Bounds on the charge gap of a C₁₂H₁₀ hydrocarbon with one pentagon and one octagon in the Hubbard model

The molecule is C₁₂H₁₀, with the SMILES C=C1C=C2C=CC=CC=CC2=C1. Its 12 carbons, numbered in that order, have one π orbital each, and the 13 bonds are 1–2–…–12, 2–12 and 4–11. The Hamiltonian is H = −Σ tᵢⱼhᵢⱼ + U Σ nᵢ↑nᵢ↓, where hᵢⱼ = Σσ (c†ᵢσ cⱼσ + h.c.) hops along a bond. The hopping tᵢⱼ is 1.1 on 1–2, 3–4, 5–6, 7–8, 9–10 and 11–12, and 0.9 on the other bonds, with U = 1.5.

E(N) is the lowest energy of this finite lattice model with N π electrons and any spin. We bound Δ = E(13) + E(11) − 2E(12), the model's ionization energy less its electron affinity.

Bounds are rounded outwards (lower ones down, upper ones up). Differences and percentages come from the printed numbers.

The Hückel levels are −2.2974, −1.7807, −1.5109, −1.2286, −0.6857, −0.3716, 0.3961, 0.4519, 1.3965, 1.6160, 1.8858 and 2.1287, so 12 free electrons close a shell below a gap of 0.7677. Atom by atom, the frontier orbitals are (0.40, 0.13, −0.22, −0.18, 0.37, 0.28, −0.34, −0.34, 0.28, 0.37, −0.18, −0.22) at −0.3716 and (0.62, −0.22, −0.33, 0.30, −0.03, −0.24, 0.14, 0.14, −0.24, −0.03, 0.30, −0.33) at 0.3961.

energy | N = 11 | N = 12 | N = 13 | second difference
free electrons | −15.3782 | −15.7498 | −15.3537 | 0.7677
least interaction energy | 0 | 0 | 1.5 | 1.5
best determinant found (upper bounds) | −11.625 | −11.244 | −10.158 | 0.705
Lanczos vector (upper bounds) | −12.058 | −11.766 | −10.602 | 0.872

The Lanczos vectors have spins 1/2, 0 and 1/2. To prove Δ > 0, lower bounds on E(11) and E(13) must add up to more than 2×(−11.766) = −23.532. For each N we minimize ⟨H⟩ over moments for which ⟨A†B⟩ is a positive semidefinite matrix and ⟨A†(Σnᵢ − N)⟩ = 0, averaging over the symmetry (3↔12, 4↔11, 5↔10, 6↔9, 7↔8), and verify the dual solution in interval arithmetic. For N = 11 and 13 every multiplet has a member with total Sᶻ = ½, so that is fixed too. Rung 0 draws A and B from 1, cᵢσ, nᵢ, nᵢ↑nᵢ↓, cᵢ↑cᵢ↓ and the spins Sᵢ, and each later rung adds a family, all together with adjoints, spin-rotated images and i ↔ j.

rung | added | most moments | seconds | E(11) ≥ | E(12) ≥ | E(13) ≥ | Δ ≥ | Δ ≤
0 | – | 474 | 1.2 | −15.379 | −15.728 | −13.854 | −5.701 | 8.796
1 | nᵢ↓cᵢ↑ on the 12 atoms | 680 | 1.8 | −12.507 | −12.113 | −11.080 | −0.055 | 1.566
2 | Sᶻᵢcⱼ↑ + S⁻ᵢcⱼ↓ on the 13 bonds | 1531 | 11 | −12.274 | −11.925 | −10.832 | 0.426 | 1.190
3 | Sᶻᵢcₖ↑ + S⁻ᵢcₖ↓ on the 17 pairs i, k two bonds apart | 3562 | 79 | −12.197 | −11.854 | −10.753 | 0.582 | 1.048

Rung 2 is the first to prove Δ > 0. By the last, 12 electrons are favoured over both 11 and 13 for every chemical potential between −11.766 + 12.197 = 0.431 and −10.753 + 11.766 = 1.013. The last brackets on the three energies are 0.139, 0.088 and 0.151 wide, which makes that on Δ 0.466 wide, or 53% of the trial states' |Δ|.

Rung 2 gives these bounds when it is told less about the sector.

rung 2 with | E(11) ≥ | E(12) ≥ | E(13) ≥ | Δ ≥ | Δ ≤
no condition on Sᶻ | −12.321 | −11.925 | −10.866 | 0.345 | 1.190
only ⟨Σnᵢ⟩ = N | −12.321 | −11.925 | −10.866 | 0.345 | 1.190

These are some of the last rung's uncertified moments, with the symmetry-averaged trial states' in brackets.

moment | N = 11 | N = 12 | N = 13
⟨n₁⟩ | 0.842 (0.828) | 0.939 (0.930) | 1.112 (1.163)
⟨n₂⟩ | 0.955 (0.959) | 0.999 (0.998) | 1.087 (1.119)
⟨n₃⟩ | 0.954 (0.977) | 1.028 (1.030) | 1.124 (1.131)
⟨n₄⟩ | 0.961 (0.974) | 1.018 (1.018) | 1.109 (1.139)
⟨n₅⟩ | 0.882 (0.867) | 0.992 (0.993) | 1.050 (1.011)
⟨n₆⟩ | 0.913 (0.910) | 0.998 (0.999) | 1.064 (1.056)
⟨n₇⟩ | 0.892 (0.877) | 0.995 (0.996) | 1.053 (1.021)
Σ⟨nᵢ↑nᵢ↓⟩ | 1.757 (1.914) | 2.212 (2.305) | 2.719 (2.853)

For other values of U rung 2 gives:

U | E(11) | E(12) | E(13) | Δ ≥ | trial Δ | Δ ≤
1 | [−13.178, −13.064] | [−13.061, −12.977] | [−12.215, −12.080] | 0.561 | 0.810 | 0.978
2 | [−11.480, −11.150] | [−10.909, −10.672] | [−9.549, −9.226] | 0.315 | 0.968 | 1.442
4 | [−9.174, −8.418] | [−7.858, −7.398] | [−5.243, −4.601] | 0.379 | 1.777 | 2.697
8 | [−6.862, −5.805] | [−4.730, −4.268] | [1.107, 2.011] | 2.781 | 4.742 | 5.666
16 | [−5.169, −4.109] | [−2.512, −2.231] | [10.827, 11.780] | 10.120 | 12.133 | 12.695